Effective mass along ∇y from the ground state's density, in an orthorhombic lattice with space group Pbcn

In the infinite continuum, H = −∇² + (∇²√ρ)/√ρ has ground state √ρ, where

ρ = 1 + 0.5 C₁ + 0.3 C₂ − 0.4 C₃
C₁ = cos x cos y
C₂ = cos x sin y sin z
C₃ = sin 2x sin y cos z

The coordinates are the phases of the reciprocal basis vectors, in which ∇² = ∂x² + 0.75∂y² + 1.25∂z². For small k along ∇y the lowest band is φ|k|². Bound φ = m/m*, which is also a mean-field condensate's superfluid fraction at this density.

Bounds are rounded outwards (lower ones down, upper ones up). Percentages come from the printed numbers.

For periodic u, the state √ρ exp(iκ(y + u)) has energy κ²J, where J = ⟨ρ|∇(y + u)|²⟩ is a mean over the cell. The best u is exact to order κ², so φ = min J/0.75. Subdividing the cell proves 0.38 ≤ ρ ≤ 1.62, so φ ≥ 0.38. By Cauchy–Schwarz, any conserved current also gives a lower bound. A uniform one gives φ ≥ 1/⟨1/ρ⟩ ≥ 0.89, and straight streamlines (Leggett) the mean of each line's harmonic mean, φ ≥ 0.89. At fixed y, ρ averages to 1, so no u(y) improves on φ ≤ 1.

Any u has a residual r = ∇·ρ∇(y + u), and correcting it would lower J by exactly ⟨r (−∇·ρ∇)⁻¹ r⟩. Replacing ρ there by its extremes puts the minimum between J − R/0.38 and J − R/1.62, where R = ⟨r (−∇²)⁻¹ r⟩. These 19 waves are needed, with −∇²f = tf:

wave | t | mean square
f₁ = cos x sin y | 1.75 | 1/4
f₂ = cos x cos y sin z | 3 | 1/8
f₃ = sin 2x cos y cos z | 6 | 1/8
f₄ = sin z | 1.25 | 1/2
f₅ = sin x cos z | 2.25 | 1/4
f₆ = sin 2y | 3 | 1/2
f₇ = cos 2y sin z | 4.25 | 1/4
f₈ = cos 2x sin z | 5.25 | 1/4
f₉ = sin x cos 2y cos z | 5.25 | 1/8
f₁₀ = cos 2x sin 2y | 7 | 1/4
f₁₁ = sin 2y cos 2z | 8 | 1/4
f₁₂ = cos 2x cos 2y sin z | 8.25 | 1/8
f₁₃ = sin x sin 2y sin 2z | 9 | 1/8
f₁₄ = sin 3x cos z | 10.25 | 1/4
f₁₅ = cos 2x sin 2y cos 2z | 12 | 1/8
f₁₆ = sin 3x cos 2y cos z | 13.25 | 1/8
f₁₇ = sin 3x sin 2y sin 2z | 17 | 1/8
f₁₈ = cos 4x sin 2y | 19 | 1/4
f₁₉ = cos 4x sin 2y cos 2z | 24 | 1/8

∇y·∇C₁ = −0.75 f₁, ∇y·∇C₂ = 0.75 f₂ and ∇y·∇C₃ = 0.75 f₃. So u = 0 has r = −0.375 f₁ + 0.225 f₂ − 0.3 f₃ and R = 0.375²×(1/4)/1.75 + 0.225²×(1/8)/3 + 0.3²×(1/8)/6 ≈ 0.02407, giving 0.915 ≤ φ ≤ 0.981. Next vary u in f₁, f₂ and f₃.

−∇·(C₁∇f₁) = (3/8) f₆ + (7/8) f₁₀
−∇·(C₂∇f₁) = −(3/8) f₇ + (1/2) f₈ − (7/8) f₁₂
−∇·(C₃∇f₁) = −(1/4) f₅ − (1/8) f₉ + (3/4) f₁₄ − (9/8) f₁₆
−∇·(C₁∇f₂) = (5/16) f₄ + (11/16) f₇ + (13/16) f₈ + (19/16) f₁₂
−∇·(C₂∇f₂) = (3/16) f₆ + (7/16) f₁₀ − (1/2) f₁₁ − (3/4) f₁₅
−∇·(C₃∇f₂) = (3/8) f₁₃ + (7/8) f₁₇
−∇·(C₁∇f₃) = (13/16) f₅ + (19/16) f₉ + (29/16) f₁₄ + (35/16) f₁₆
−∇·(C₂∇f₃) = (3/4) f₁₃ + (5/4) f₁₇
−∇·(C₃∇f₃) = (3/16) f₆ + (1/2) f₁₁ − (19/16) f₁₈ − (3/2) f₁₉

With coefficients c₁, c₂ and c₃, J = 0.75 + 0.1875 c₁ − 0.05625 c₂ + 0.075 c₃ + 0.4375 c₁² + 0.375 c₂² + 0.75 c₃². Near its minimum, u = −0.21 f₁ + 0.07 f₂ − 0.05 f₃ has J ≈ 0.72594 and
r = −0.0075 f₁ + 0.015 f₂ − 0.0109375 f₄ + 0.0413125 f₅ + 0.0316875 f₆ − 0.0476875 f₇ + 0.0030625 f₈ + 0.0401875 f₉ + 0.0826875 f₁₀ + 0.0005 f₁₁ − 0.0966875 f₁₂ + 0.02175 f₁₃ − 0.0176875 f₁₄ + 0.01575 f₁₅ + 0.1491875 f₁₆ + 0.04325 f₁₇ + 0.02375 f₁₈ + 0.03 f₁₉.
Then R ≈ 0.001233 (its largest parts being 20% from f₁₀, 17% from f₁₆ and 15% from f₅), so 0.9635 ≤ φ ≤ 0.9670. The best u has the symmetry of ∇y·∇ρ, and all such waves up to a cutoff give:

symmetrized waves in u | J/0.75 ≤ | φ ≥ | φ ≤ | width/(1 − φ) | time
9 with t ≤ 6 | 0.9671 | 0.9645 | 0.9665 | 5.9% | 6 ms
20 with t ≤ 11 | 0.96641 | 0.96539 | 0.96617 | 2.3% | 1 ms
45 with t ≤ 18 | 0.96603 | 0.96588 | 0.96600 | 0.35% | 2 ms
100 with t ≤ 32 | 0.9659669 | 0.9659544 | 0.9659640 | 0.028% | 9 ms
223 with t ≤ 54.75 | 0.96596145 | 0.96596053 | 0.96596124 | 0.0021% | 14 ms

So 1.03523822 ≤ m*/m ≤ 1.03523899. Second order in ρ − 1 gives 1 − 0.02407/0.75, which is provably too high, by about 5.7% of 1 − φ. Along ∇x, φ lies in [0.9440, 0.9441], so that direction is heavier. Along ∇z, φ lies in [0.9905, 0.9906], so that direction is lighter.

Changing the modulation gives:

ρ | second order | certified φ
1 + 0.25 C₁ + 0.15 C₂ − 0.2 C₃ | 0.9920 | [0.9918, 0.9919]
1 + 0.3 C₂ − 0.4 C₃ | 0.9947 | [0.9946, 0.9947]
1 + 0.5 C₁ − 0.4 C₃ | 0.9707 | [0.9692, 0.9693]
1 + 0.5 C₁ + 0.3 C₂ | 0.9704 | [0.9691, 0.9692]